Twelve bosons on Haldane's sphere at 2l = 7 with softened Coulomb repulsion

N = 12 bosons share the 8 orbitals of one Landau level on a sphere, a finite shell with l = 7/2. That is one flux quantum above the value 2l = (2/3) N − 2 of the Read–Rezayi ν = 3/2 state. With n_m the number of pairs of angular momentum 2l − m (m even), and Haldane's pseudopotentials V_m as coefficients,
H = 0.5919 n₀ + 0.3681 n₂ + 0.3028 n₄ + 0.2783 n₆.
These are the rounded values for 1/√(r² + 1) (in units of e²/εℓ) in the n = 0 Landau level, with r the chord in magnetic lengths ℓ and radius √(7/2). There is no neutralizing background. Bound the ground-state energy E.

Bounds are rounded outwards (lower ones down, upper ones up), and the certificate's constant down. Gaps come from the printed numbers, and the shares of the excess are rounded to sum to 100%.

The 4 numbers n_m ≥ 0 sum to 66. Spread evenly over the pair states they give 29.12, the mean energy of all 50,388 states. The occupations 30007002 of the L_z orbitals give E ≤ 26.68. An unrestricted condensate (60 ms) gives E ≤ 27.19. The best vector in 1,656 occupation states (30 ms) gives E ≤ 25.75. Gaps to the best upper bound are given as shares of the 3.37 gained below that mean.

Minimizing ⟨H⟩ over mean n_m, under conditions that every state obeys, bounds E from below. The rank-k density multipole has the square G_k = 12 + 2 Σ R_k(m) n_m ≥ 0, where the 6j symbol in R_k(m) = 8(−1)^m{7/2 7/2 7−m; 7/2 7/2 k} makes it a polynomial in x = (7 − m)(8 − m)/31.5 − 1: R₁ = x, R₂ = (63 x² + 2 x − 21)/40.
With G₁ alone, the minimum 23.96 has n₂ = 61 and n₄ = 5, where R₁ ≈ −0.048, −0.619 and G₁ = 0. Dually, with rounded multipliers, every V_m ≥ 0.3735 + 0.1143 R₁, and Σ R_k n_m ≥ −6, so E ≥ 66·0.3735 − 6·0.1143 ≥ 23.96.
With G₁ and G₂ alone, the minimum 25.53 has n₀ = 425/39, n₂ = 543/13 and n₆ = 40/3, where R₂ ≈ 0.467, −0.524, 0.810 and G₁ = G₂ = 0. Dually, again with rounded multipliers, every V_m ≥ 0.4103 + 0.1955 R₁ + 0.0630 R₂, so E ≥ 66·0.4103 − 6·0.2585 ≥ 25.52.
With G₁, …, G₃ alone, the minimum 25.54 has n₀ ≈ 10.98, n₂ = 538/13, n₄ = 7/11 and n₆ = 13, where R₃ ≈ 0.212, −0.013, 0.403, −0.619 and G₁ = G₂ = G₃ = 0.
Each row gives the bound, and the multipole that its minimum violates most, both from unrounded n_m.
conditions | E ≥ | gap | worst multipole | time
G_k, k ≤ 1 | 23.96 | 53% | G₂ = −51 | <1 ms
G_k, k ≤ 2 | 25.53 | 6.5% | G₃ = −0.97 | <1 ms
G_k, k ≤ 3 | 25.54 | 6.2% | all ≥ 0 | <1 ms
Onsager's choice, subtracting the potential's own multipole expansion, gives 25.42 (gap 9.8%).

A rounded certificate for the full linear program subtracts
0.0947 G₁ + 0.0325 G₂ + 0.0068 G₃
from H, leaving the constant −1.6080 and pair energies ≥ 0.4113. So E ≥ 66·0.4113 − 1.6080 ≥ 25.53. The best trial state's excess of 0.22 over that sits, by unrounded values, in G₃ (52%) and G₂ (46%), with the other 2% in smaller terms. The unrounded certificate, which isn't printed, proves the stronger 25.54.

In all, 25.54 ≤ E ≤ 25.75, with the lower bound from the unrounded certificate.

The mean n_m at each optimum, and the structure factor from all the unrounded n_m (uncertified):
m | x | spread evenly | linear program | best trial
0 | 0.78 | 27.50 | 10.98 | 13.03
2 | −0.05 | 20.17 | 41.38 | 33.56
4 | −0.62 | 12.83 | 0.64 | 11.46
6 | −0.94 | 5.50 | 13.00 | 7.95
G_k/12 for k = 1, …, 7, linear program: 0, 0, 0, 4.95, 3.43, 1.19, 2.82.
Best trial: 0.00, 0.25, 1.34, 3.30, 2.98, 2.24, 2.53.

Adding ⟨H⟩ ≤ 25.75 and extremizing each quantity proves that every ground state has 10.97 ≤ ⟨n₀⟩ ≤ 13.53, 29.37 ≤ ⟨n₂⟩ ≤ 41.59, 24.06 ≤ ⟨G₄⟩ ≤ 60.08 and G₁ ≤ 2.19. As L(L + 1) = 15.75 G₁, its angular momentum is L ≤ 5, out of a possible 42.